30 bosons in a tilted double well with attraction: bounds from sums of squares

30 bosons share two modes, with hopping 7.5, energy offset 3 and on-site interaction U = −1. S_z is half the population difference, and a constant is dropped. On the 31 states of S = 15, with [S_x, S_y] = iS_z,
H = −S_z² − 15 S_x + 3 S_z.
Bound the lowest eigenvalue E.

Bounds are rounded outwards (lower ones down, upper ones up). Gaps and percentages come from the printed numbers, unless stated otherwise.

A coherent state along the unit vector n has ⟨S_x²⟩ = 217.5 n_x² + 7.5, so ⟨H⟩ = −217.5 n_z² − 225 n_x + 45 n_z − 7.5. At n = (0.463, 0, −√0.785631), E ≤ −322.4358. At the unrounded minimum the curvatures of ⟨H⟩/S are 26.164 and 32.385, so harmonic fluctuations would lower its −322.43587 by (√32.385 − √26.164)²/4, to −322.51873 (uncertified). With m the projection on the unrounded best n, the states m = 14 and 13 lie 29.3 and 57.2 above m = 15, and |⟨15|H|13⟩| ≈ 2.24. Mixing m ≥ 13 gives E ≤ −322.52376, m ≥ 11 gives E ≤ −322.52553 and m ≥ 7 gives E ≤ −322.52558.

Berezin–Lieb. H is an integral over coherent-state projectors, which resolve the identity, of a function found by S_x → 16 n_x and S_x² → 16·16.5 n_x² − 8. So E is at least that function's minimum on the sphere. The function is −264 n_z² − 240 n_x + 48 n_z + 8. Adding 290.4 (n² − 1) and completing squares, E ≥ 8 − 290.4 − 120²/290.4 − 24²/26.4 ≥ −353.8050.

Real squares. Adding 1.108 times the Casimir S_x² + S_y² + S_z² = 240 gives H + 265.92 = 1.108 S_x² + 1.108 S_y² + 0.108 S_z² − 15 S_x + 3 S_z. Completing each square, E ≥ −265.92 − 7.5²/1.108 − 1.5²/0.108 ≥ −337.5205. Equality would need the sharp values S_x ≈ 6.77, S_y = 0 and S_z ≈ −13.9, against ΔS_x ΔS_y ≥ |⟨S_z⟩|/2 ≈ 6.95.

Complex squares are positive too, and bring in the commutators:
A = 1.0729 S_x − 1.063 iS_y − 7.48105, A†A = 1.15111441 S_x² + 1.129969 S_y² − 16.05283709 S_x + 1.1404927 S_z + 55.9661091025,
B = 0.0729 S_z − 0.0379 iS_y + 0.9685, B†B = 0.00143641 S_y² + 0.00531441 S_z² − 0.00276291 S_x + 0.1412073 S_z + 0.93799225.
With 1.0729 times the Casimir,
H + 257.496 = 1.0729 S_x² + 1.0729 S_y² + 0.0729 S_z² − 15 S_x + 3 S_z = A†A/1.0729 + B†B/0.0729 + r S_y² − 7.48105²/1.0729 − 0.9685²/0.0729,
where r = 1.0729 − 1.063²/1.0729 − 0.0379²/0.0729 ≈ 4.8×10⁻⁶ > 0. So E ≥ −257.496 − 7.48105²/1.0729 − 0.9685²/0.0729 ≥ −322.52624.

Diagonalization gives E ≤ −322.525582, which is about 0.0897 below the best coherent state's −322.43587. Gaps are shares of that 0.0897. The ground state's unrounded moments give ⟨A†A/1.0729⟩ ≈ 1.9×10⁻⁵, ⟨B†B/0.0729⟩ ≈ 0.00060 and ⟨r S_y²⟩ ≈ 3.2×10⁻⁵. The harmonic estimate is too high by 7.6%. The best sums of squares of polynomials of degree d in the spin give these bounds, beside the (uncertified) moments of their dual solutions. Each row has its own certificate, which isn't printed, so d = 1 can beat the rounded squares above.
d | operators | E ≥ | gap | ⟨S_x²⟩ | ⟨S_y²⟩ | ⟨S_z²⟩ | ⟨S_x⟩ | ⟨S_z⟩ | time
1 | 4 | −322.526196 | 0.68% | 55.19 | 6.70 | 178.11 | 6.97 | −13.28 | 20 ms
2 | 9 | −322.525583 | 0.0011% | 55.18 | 6.71 | 178.11 | 6.97 | −13.28 | 50 ms
exact | – | −322.525583 | – | 55.18 | 6.71 | 178.11 | 6.97 | −13.28 | –

For other spins, with the linear terms multiplied by S/15, the energy, that scale and each method's gap are below. The row S = 15 uses the figures above, and the others unrounded ones.
S | E ≤ | scale | Berezin–Lieb | real squares | d = 1 | d = 2
7/2 | −17.9146 | 0.0406 | 19826% | 8410% | 2134% | 1.3%
15/2 | −81.0772 | 0.0536 | 30123% | 13898% | 0.80% | ≤0.01%
15 | −322.5255 | 0.0897 | 34871% | 16717% | 0.68% | 0.0011%
30 | −1286.7380 | 0.165 | 37307% | 18239% | 0.40% | ≤0.01%
60 | −5140.4080 | 0.317 | 38544% | 19032% | 0.21% | ≤0.01%